Bounds on ground-state correlations in the t–J model on the diamond chain with flux π at n = 5/9

Spin-½ electrons move on an infinite one-dimensional lattice with sites A, B and C in each cell, and the operators c are projected so that no site is doubly occupied. Each cell's bonds, with the far end's cell offset in brackets, are A–B, A–C, B–A(1), with t = 1; C–A(1), with t = −1. Coordination numbers are 4 for A, and 2 for B and C.

  H = Σ_bonds [−t T_ij + J(S_i·S_j − (1/4) n_i n_j)],

with T_ij = Σ_σ (c†_iσ c_jσ + h.c.), n_i = n_i↑ + n_i↓ and S_i the spin at i. Here J = 0.5. There are n = 5/9 electrons per site, or 5/3 per cell, and e is the ground-state energy per site. What can be proved about ⟨n(A0) n(B0)⟩ and ⟨n(B0)⟩ and about other local means, in any ground state averaged over the translations and point symmetries of H? Sites are named by position, so B1 is site B of cell 1.

Bounds and proved ranges are rounded outwards (lower ends down, upper ends up). Percentages and ratios come from the printed numbers.

Averaging also over spin rotations changes none of the means bounded here. The state's expectation values (moments) have the given density, and obey four more kinds of constraint. Minimizing and maximizing a mean over all symmetric moments that do so is a semidefinite program, whose dual certifies the range. Symmetries may change signs of c, so within a type a hopping on a bond of opposite t counts with a minus sign.

Positivity: ⟨O†O⟩ ≥ 0 for every O on one bond, and for all linear combinations of the following. Operators are taken from windows: those of radius 0 to 7, counted in bonds, around the site A0 hold 1, 5, 7, 11, 13, 17, 19 and 23 sites. The largest supplies c_i. That of radius 3 supplies S_i; n_i; c†_i c_j; c_i c_j; ñ_i c_j; S_i c_j. Here a pair i, j is a bond; ñ_i = n_i − 2/3. Adjoints and all spin components are included. Positivity is also imposed for all O on the sites A0 B0 C0 A1 B1. These involve 812 moments and give e ≥ −0.8058.

Energy: a ground state lies below every trial state. Uncorrelated sites, filled at random, have energy −25/486. A Fermi sea with one fixed spin direction on each site (a net spin of 0.28 per site) gives e ≤ −0.6666. Matrix-product states of bond dimension 16, 40 and 100 give e ≤ −0.7742, −0.7754 and −0.7755. So the moments' energy is held below −0.7755.

Stationarity: ⟨[H, O]⟩ = 0 for every number-conserving O. A search among O of low degree gave 14 independent equations with no new moments, raising the bound to −0.8053. An example follows. We write S_ij = ½ c†_i σ c_j + h.c. (σ being the Pauli matrices).
O = Σ_σ c†_iσ c_jσ − h.c., with i = B1, j = A1, gives after merging equivalent terms
  −2⟨n(A1)⟩ + 2⟨n(B1)⟩ + ⟨T(B0,B1)⟩ − ⟨T(C0,B1)⟩ − 0.5⟨n(A1) T(B1,C1)⟩ + 0.125⟨n(B1) T(A1,C1)⟩ + 2⟨S(A1)·S(B1,C1)⟩ − 0.5⟨S(B1)·S(A1,C1)⟩ − 0.125⟨n(A1) T(B1,A2)⟩ + 0.5⟨n(B1) T(A1,A2)⟩ + 0.5⟨S(A1)·S(B1,A2)⟩ − 2⟨S(B1)·S(A1,A2)⟩ + 0.125⟨n(B0) T(A1,B1)⟩ − 0.5⟨n(A1) T(B0,B1)⟩ − 0.5⟨S(B0)·S(A1,B1)⟩ + 2⟨S(A1)·S(B0,B1)⟩ + 0.125⟨n(C0) T(A1,B1)⟩ + 0.5⟨n(A1) T(C0,B1)⟩ − 0.5⟨S(C0)·S(A1,B1)⟩ − 2⟨S(A1)·S(C0,B1)⟩ = 0.
Without stationarity, the moments found at the lowest and highest ⟨n(A0) n(B0)⟩ make it 0.58 and −0.37.

Stability: the state is a ground state of H − μN for some chemical potential μ, so ⟨O†[H − μN, O]⟩ ≥ 0. This is imposed for linear combinations of one-site operators from the window of radius 3. Since μ is unknown, they have to conserve N. For Hermitian O it is the sum rule ⟨[O, [H, O]]⟩ ≥ 0:
  O = n(A0) gives 4⟨T(A0,B0)⟩ ≥ 0;
  O = Sᶻ(A0) gives ⟨T(A0,B0)⟩ − (4/3)⟨S(A0)·S(B0)⟩ ≥ 0.

The table has the proved ranges as constraints are added, and then as some are weakened again.
constraints | ⟨n(A0) n(B0)⟩ | ⟨n(B0)⟩ | seconds
single bonds and energy | 0.000 to 0.369 | 0.370 to 0.780 | <0.1
positivity and energy | 0.190 to 0.295 | 0.488 to 0.631 | 7
+ stationarity | 0.221 to 0.278 | 0.526 to 0.590 | 6
+ stability | 0.221 to 0.278 | 0.526 to 0.590 | 6
all four, with the mean-field ceiling −0.6666 | 0.179 to 0.341 | 0.471 to 0.641 | 6
no energy ceiling | 0.085 to 0.556 | 0.356 to 0.757 | 4
no energy ceiling and no stability | 0.078 to 0.556 | 0.356 to 0.766 | 4
For ⟨n(A0) n(B0)⟩, stationarity narrows the range by 46%. With no ceiling it is 8.3 times as wide. For ⟨n(B0)⟩, stationarity narrows the range by 55%. With no ceiling it is 6.3 times as wide.

With all constraints, the proved ranges are these, beside uncertified values.
mean | bonds apart | proved range | best trial state | mean field
⟨n(B0)⟩ | 0 | 0.526 to 0.590 | 0.551 | 0.583
⟨n(A0)⟩ | 0 | 0.487 to 0.615 | 0.564 | 0.500
⟨T(A0,B0)⟩ | 1 | 0.499 to 0.547 | 0.519 | 0.500
⟨T(B0,C1)⟩ | 2 | −0.022 to 0.539 | 0.302 | −0.083
⟨S(A0)·S(B0)⟩ | 1 | −0.101 to −0.020 | −0.062 | 0.057
⟨S(B0)·S(C1)⟩ | 2 | −0.229 to 0.074 | −0.057 | 0.085
⟨S(A0)·S(A1)⟩ | 2 | −0.118 to 0.067 | −0.009 | 0.063
⟨S(B0)·S(C0)⟩ | 2 | −0.133 to 0.076 | 0.007 | 0.085
⟨n(A0) n(B0)⟩ | 1 | 0.221 to 0.278 | 0.255 | 0.229
⟨n(B0) n(C1)⟩ | 2 | 0.213 to 0.369 | 0.284 | 0.339
⟨n(B0) n(C0)⟩ | 2 | 0.218 to 0.360 | 0.275 | 0.340
⟨n(A0) n(A1)⟩ | 2 | 0.220 to 0.377 | 0.315 | 0.250

The sign of the spin correlation is antiferromagnetic for ⟨S(A0)·S(B0)⟩, and left open for ⟨S(B0)·S(C1)⟩, ⟨S(A0)·S(A1)⟩ and ⟨S(B0)·S(C0)⟩. The ranges exclude the mean-field value of ⟨T(B0,C1)⟩, ⟨S(A0)·S(B0)⟩, ⟨S(B0)·S(C1)⟩ and ⟨S(B0)·S(C0)⟩. The energy itself is known to 4.1% of the 0.7241 gained over the uncorrelated sites: −0.8053 ≤ e ≤ −0.7755.